Charge transfer with five strictly correlated electrons on 9 sites of a triangular lattice

A finite lattice model has five electrons, at most two per site. Along two unit vectors at 60°, the sites are A (0,0), B (1,1), C (0,2), D (4,0), E (5,0), F (3,1), G (4,1), H (5,1), J (3,2):

  A       D E
     B   F G H
    C     J

The softened Coulomb pair energy 300/√(r² + 4) is rounded to w = 134, 113, 106, 90, 83, 75, 73, 67, 63, 60, 56, 51 at squared distances r² = 1, 3, 4, 7, 9, 12, 13, 16, 19, 21, 25, 31. A pair on one site has w = 150. For 0 ≤ x ≤ 1 the mean occupations are ρ = A 0.6, B x, C 1.3 − x, D 1.2 − x, E 0.4, F 0.5, G 0.5, H x, J 0.5. A plan is a mixture of configurations (lists of occupied sites) with these means, and V(x) is the least mean repulsion of any plan.

The pair energies are
    A   B   C   D   E   F   G   H   J
A 150 113 106  67  56  73  60  51  63
B     150 134  90  73 106  83  67  90
C         150  75  63  90  73  60  83
D             150 134 134 134 113 113
E                 150 113 134 134 106
F                     150 134 106 134
G                         150 134 134
H                             150 113
J                                 150

Lower bounds. For a potential u on the sites, let c be the least of repulsion minus summed u over the 882 configurations. Averaging over a plan gives V(x) ≥ c + Σ u_i ρ_i(x), a line of slope u_B + u_H − u_C − u_D. Each u below is optimal at the stated x, and a configuration that attains c is in brackets.
1. At x = 0, u = (0, 95, 79, 168, 122, 179, 164, 92, 141) has c = 912 − 556 = 356 (ACDDJ) and Σuρ = 595.1 − 60x, so V ≥ 951.1 − 60x.
2. At x = 1, u = (0, 97, 57, 155, 141, 176, 179, 133, 153) has c = 880 − 538 = 342 (ABDHJ) and Σuρ = 570.5 + 18x, so V ≥ 912.5 + 18x.
3. Lines 1 and 2 cross at x ≈ 0.49, where u = (0, 97, 58, 166, 126, 180, 170, 103, 146) has c = 947 − 579 = 368 (ABDGJ) and Σuρ = 573 − 24x, so V ≥ 941 − 24x.
4. Lines 1 and 3 cross at x ≈ 0.28, where u = (0, 97, 78, 167, 123, 181, 167, 96, 143) has c = 946 − 593 = 353 (ACDFG) and Σuρ = 596.5 − 52x, so V ≥ 949.5 − 52x.
5. Lines 2 and 3 cross at x ≈ 0.68, where u = (0, 101, 58, 162, 133, 184, 176, 115, 151) has c = 880 − 529 = 351 (ABDHJ) and Σuρ = 578.5 − 4x, so V ≥ 929.5 − 4x.
6. Lines 1 and 4 cross at x = 0.2, where u = (0, 95, 78, 167, 123, 179, 165, 94, 141) has c = 866 − 509 = 357 (ACDEJ) and Σuρ = 593.5 − 56x, so V ≥ 950.5 − 56x.
7. Lines 3 and 4 cross at x ≈ 0.30, where u = (0, 97, 58, 167, 126, 181, 170, 102, 146) has c = 947 − 580 = 367 (ABDGJ) and Σuρ = 574.7 − 26x, so V ≥ 941.7 − 26x.
8. Lines 3 and 5 cross at x ≈ 0.58, where u = (0, 101, 58, 167, 129, 184, 172, 106, 147) has c = 880 − 521 = 359 (ABDHJ) and Σuρ = 578.9 − 18x, so V ≥ 937.9 − 18x.
9. Lines 2 and 5 cross at x ≈ 0.77, where u = (0, 98, 58, 155, 133, 177, 172, 118, 147) has c = 880 − 518 = 362 (ABDHJ) and Σuρ = 562.6 + 3x, so V ≥ 924.6 + 3x.
10. Lines 1 and 6 cross at x = 0.15, where u = (0, 95, 78, 169, 123, 179, 165, 94, 141) has c = 912 − 557 = 355 (ACDDJ) and Σuρ = 595.9 − 58x, so V ≥ 950.9 − 58x.
11. Lines 3 and 8 cross at x ≈ 0.52, where u = (0, 100, 58, 167, 128, 183, 171, 105, 146) has c = 880 − 518 = 362 (ABDHJ) and Σuρ = 577 − 20x, so V ≥ 939 − 20x.
12. Lines 2 and 9 cross at x ≈ 0.81, where u = (0, 98, 58, 155, 140, 177, 179, 132, 154) has c = 880 − 539 = 341 (ABDHJ) and Σuρ = 572.4 + 17x, so V ≥ 913.4 + 17x.

Upper bounds. At both ends, and wherever the highest line changes, a plan attains it:
x = 0: 0.4 ACDFG + 0.2 CCDEJ + 0.1 ACDDJ + 0.1 ACDEJ + 0.1 CCDDG + 0.1 CDEFJ costs 0.4·946 + 0.2·945 + 0.1·912 + 0.1·866 + 0.1·1014 + 0.1·1045 = 951.1.
Lines 1 and 10, x = 0.2/2 = 0.1: 0.3 ACDFG + 0.2 ACDEJ + 0.1 ACDDJ + 0.1 BCDEJ + 0.1 CCDFH + 0.1 CCDGG + 0.1 CDEFJ costs 0.3·946 + 0.2·866 + 0.1·912 + 0.1·961 + 0.1·953 + 0.1·1010 + 0.1·1045 = 945.1.
Lines 10 and 6, x = 0.4/2 = 0.2: 0.2 ACDFG + 0.2 BCDEJ + 0.1 ACDEJ + 0.1 ACDFH + 0.1 ACDGG + 0.1 ACDGJ + 0.1 CCDFH + 0.1 CDEFJ costs 0.2·946 + 0.2·961 + 0.1·866 + 0.1·875 + 0.1·932 + 0.1·908 + 0.1·953 + 0.1·1045 = 939.3.
Lines 6 and 4, x = 1/4 = 0.25: 0.25 BCDEJ + 0.2 ACDFH + 0.15 ACDGJ + 0.1 ACDFG + 0.1 ACDGG + 0.1 CDEFJ + 0.05 ACEFG + 0.05 CCDFH costs 0.25·961 + 0.2·875 + 0.15·908 + 0.1·946 + 0.1·932 + 0.1·1045 + 0.05·902 + 0.05·953 = 936.5.
Lines 4 and 7, x = 7.8/26 = 0.3: 0.3 ACDFH + 0.2 ACDGJ + 0.2 BCDEJ + 0.1 ACEFG + 0.1 BCDGG + 0.1 CDEFJ costs 0.3·875 + 0.2·908 + 0.2·961 + 0.1·902 + 0.1·1029 + 0.1·1045 = 933.9.
Lines 7 and 3, x = 0.7/2 = 0.35: 0.25 ACDFH + 0.25 BCDEJ + 0.15 ACEFG + 0.1 ACDGJ + 0.1 CDFHJ + 0.05 ABDGJ + 0.05 ACDGG + 0.05 BCDGG costs 0.25·875 + 0.25·961 + 0.15·902 + 0.1·908 + 0.1·1021 + 0.05·947 + 0.05·932 + 0.05·1029 = 932.6.
Lines 3 and 11, x = 2/4 = 0.5: 0.3 ACEFG + 0.2 ABDHJ + 0.1 ACDFH + 0.1 BCDEJ + 0.1 BCDGG + 0.1 BCDHJ + 0.1 CDFHJ costs 0.3·902 + 0.2·880 + 0.1·875 + 0.1·961 + 0.1·1029 + 0.1·938 + 0.1·1021 = 929.
Lines 11 and 8, x = 1.1/2 = 0.55: 0.35 ACEFG + 0.25 ABDHJ + 0.15 BCDHJ + 0.05 BCDEJ + 0.05 BCDGG + 0.05 BCDGH + 0.05 CDFFH + 0.05 CDFHJ costs 0.35·902 + 0.25·880 + 0.15·938 + 0.05·961 + 0.05·1029 + 0.05·963 + 0.05·1058 + 0.05·1021 = 928.
Lines 8 and 5, x = 8.4/14 = 0.6: 0.3 ABDHJ + 0.3 ACEFG + 0.1 BCDGH + 0.1 BCDHJ + 0.1 BCEFG + 0.1 CDFHJ costs 0.3·880 + 0.3·902 + 0.1·963 + 0.1·938 + 0.1·1003 + 0.1·1021 = 927.1.
Lines 5 and 9, x = 4.9/7 = 0.7: 0.2 ABDHJ + 0.2 ACEFG + 0.2 BCDHJ + 0.1 ABEGJ + 0.1 ABFGH + 0.1 BCDGH + 0.1 CEFFH costs 0.2·880 + 0.2·902 + 0.2·938 + 0.1·912 + 0.1·927 + 0.1·963 + 0.1·1025 = 926.7.
Lines 9 and 12, x = 11.2/14 = 0.8: 0.2 ABDHJ + 0.2 ABEGJ + 0.1 ABFGH + 0.1 ACFGH + 0.1 BCDGH + 0.1 BCDHJ + 0.1 BCEFH + 0.1 CEFFH costs 0.2·880 + 0.2·912 + 0.1·927 + 0.1·887 + 0.1·963 + 0.1·938 + 0.1·946 + 0.1·1025 = 927.
Lines 12 and 2, x = 0.9: 0.2 ABDHJ + 0.2 ACFGH + 0.1 ABEGJ + 0.1 ABFGH + 0.1 BBEHJ + 0.1 BCDGH + 0.1 BCEFH + 0.1 BEFHJ costs 0.2·880 + 0.2·887 + 0.1·912 + 0.1·927 + 0.1·963 + 0.1·963 + 0.1·946 + 0.1·1042 = 928.7.
x = 1: 0.2 ABFGH + 0.2 ACFGH + 0.2 BBEHJ + 0.1 ABDHJ + 0.1 ABEHJ + 0.1 BCDGH + 0.1 BEFHJ costs 0.2·927 + 0.2·887 + 0.2·963 + 0.1·880 + 0.1·866 + 0.1·963 + 0.1·1042 = 930.5.
Mixing neighbouring plans attains it in between, so V is exact throughout. Its greatest sag below its end-to-end chord is 11.8, and relative to that the largest gap was 65% with 2 lines, 18% with 3 or 4, 4.3% with 5 to 8, 0.85% with 9 and 0.79% with 10 or 11.

At a kink two potentials are optimal, so their difference stops a combination of counts n from fluctuating:
x | slope | in every optimal plan
0.1 | −60 → −58 | 2n(H) + n(DEG) − n(C) = 1
0.2 | −58 → −56 | n(D) = 1
0.25 | −56 → −52 | n(ACDE) = 3
0.3 | −52 → −26 | 6n(H) + 3n(EGJ) − 20n(C) = −14, and also n(C) = 1
0.35 | −26 → −24 | n(H) − n(DF) = −1
0.5 | −24 → −20 | 3n(BF) + 2n(EH) + n(DG) = 6, and also n(BF) = 1
0.55 | −20 → −18 | n(ACD) = 2
0.6 | −18 → −4 | 9n(H) + 4n(EGJ) − 5n(D) = 8, and also n(DE) = 1
0.7 | −4 → 3 | 3n(H) − 3n(B) − 4n(GJ) − 7n(DF) = −11, and also n(DFGJ) = 2
0.8 | 3 → 17 | 2n(H) + n(EGJ) = 3
0.9 | 17 → 18 | 2n(EH) + n(ADG) = 4
For any bias b between −52 and −26, V(x) − bx is least at x = 0.3.